Ground state of 27 particles with the Coulomb repulsion 1/r on an open cylinder

27 identical classical particles lie on the cylinder ρ = 1, 0 ≤ z ≤ 4 (ρ is the distance from the z axis). Each of the 351 pairs adds v = 1/r, with r the straight-line distance. Enclose the lowest energy E₀ over all configurations.

Bounds are rounded outwards (lower ones down, upper ones up). Gaps come from the printed bounds.

The tangent in r² at r = 3.22 gives v ≥ 0.46583 − 0.014977r² (rounded outwards). All points lie in a ball of squared radius 5, so Σ_pairs r² ≤ 3645, and E₀ ≥ 108.9. A regular 27-gon at ρ = 1 has the distances 0.232, 0.461, 0.684, 0.898, 1.099, 1.286, 1.455, 1.604, 1.732, 1.836, 1.916, 1.97, 1.997. Unrounded, they give v = 4.31, 2.17, 1.46, 1.11, 0.910, 0.778, 0.687, 0.623, 0.577, 0.545, 0.522, 0.508, 0.501, so E₀ ≤ 397.

The best of 600 numerical descents (point group C1), with its particles grouped by place on the meridian, and with distances and energies from the unrounded positions:
particles | ρ | z | azimuths φ (°) | nearest r | Σv within
8 | 1 | 0 | 0 45 89 133 178 224 270 315 | 0.75 to 0.77 | 22.4422
5 | 1 | 1.08 to 1.38 | 67 136 203 282 359 | 1.13 to 1.24 | 6.8364
2 | 1 | 2.2 to 2.3 | 228 334 | 1.14 to 1.15 | 0.6222
1 | 1 | 2.639 | 103 | 1.144 | 0
3 | 1 | 2.85 to 2.97 | 34 172 278 | 1.08 to 1.15 | 1.7468
8 | 1 | 4 | 26 71 116 161 206 250 297 342 | 0.76 | 22.4418
Pairs between rows add 117.4769. The total, verified and rounded up, gives E₀ ≤ 171.567.

Let K(x, x′) = Σ_m K_m(s, s′) cos m(φ − φ′), s being the place on the meridian. If each K_m is a positive semidefinite form in a few functions of s, then Σ_ij K, with i = j included, is a sum of squares. Subtracting it and sharing the one-body terms among the pairs gives E₀ ≥ 351 min [v − 2K(x, x′) + W(x) + W(x′)] with W = −K(x, x)/26. With functions adapted to the trial configuration above, a semidefinite program picks K at sampled positions, and the minimum is then bounded rigorously on small cells that cover all positions. Its dual, the relaxed optimum, is a pair distribution that no configuration need have. The table gives its (uncertified) particle count and mean z in zones cut midway between the rows above. Gaps are relative to 27a|v′(a)| = 35.2, with a = 0.766 the median nearest distance.
functions for m = 0, 1, … | relaxed optimum | lower bound | gap | seconds
5 3 2 | 10.7 at ≈0, 2.75 at 1.52, 1.49 at 2.36, 1.27 at 2.52, 0.07 at 3.04, 10.72 at 4 | 153.3 | 52% | 5.7
6 5 4 3 | 9.69 at ≈0, 3.88 at 1.46, 2.05 at 2.42, 0.82 at 2.59, 0.91 at 2.83, 9.65 at 4 | 164.85 | 19% | 7.4
9 7 7 6 4 2 | 8.73 at ≈0, 3.95 at 1.29, 2.37 at 2.1, 0.82 at 2.62, 2.37 at 2.87, 8.76 at 4 | 169.83 | 4.9% | 11
12 10 10 9 9 7 6 4 | 8.33 at ≈0, 4.99 at 1.31, 0.99 at 2.24, 2.55 at 2.66, 1.8 at 2.85, 8.34 at 4 | 171.372 | 0.55% | 22
13 12 11 11 10 9 7 6 3 | 8.41 at ≈0, 5.08 at 1.33, 0.04 at 2.16, 4.99 at 2.67, 0.07 at 2.86, 8.41 at 4 | 171.410 | 0.45% | 35

A harmonic costs nothing on a thin ring where its own sum vanishes. On the trial's first row of 8, the unrounded angles give Σ_ij cos m(φ − φ′) = 0.003, 0.004, 0.001, 0.002, 0.003, 0.03, 0.16, 63.47 for m = 1 to 8. Of the best kernel's gap of 0.157 (with shares from unrounded values), 31% is the trial's Σ_ij K, led by m = 0 (23%). Passing from sampled positions to whole cells loses 19%, and the rest is pairs above the minimum.

The number n of particles with 0.5 < z < 3.5 is 11 in the trial and 10.18 in the best kernel's relaxed optimum. Once n is fixed, pairs with two, one or no particles there can have separate minima. For n = 11 a new kernel gives 55 × 0.493503 + 176 × 0.493506 + 120 × 0.479292 ≥ 171.514. One more kernel is made for n = 0 to 10 together and one for n = 12 to 27 together (64 s in all), and each n takes the best bound from any kernel, the earlier ones included:
n | E, at least
0 to 8 | 171.695
9 | 171.569
10 | 171.437
11 | 171.514
12 | 171.828
13 | 172.273
14 to 27 | 172.729
Bounds above 171.567 rule out all but n = 10 and 11 for a ground state. In all, 171.437 ≤ E₀ ≤ 171.567, a gap of 0.37% against the tangent's 178%.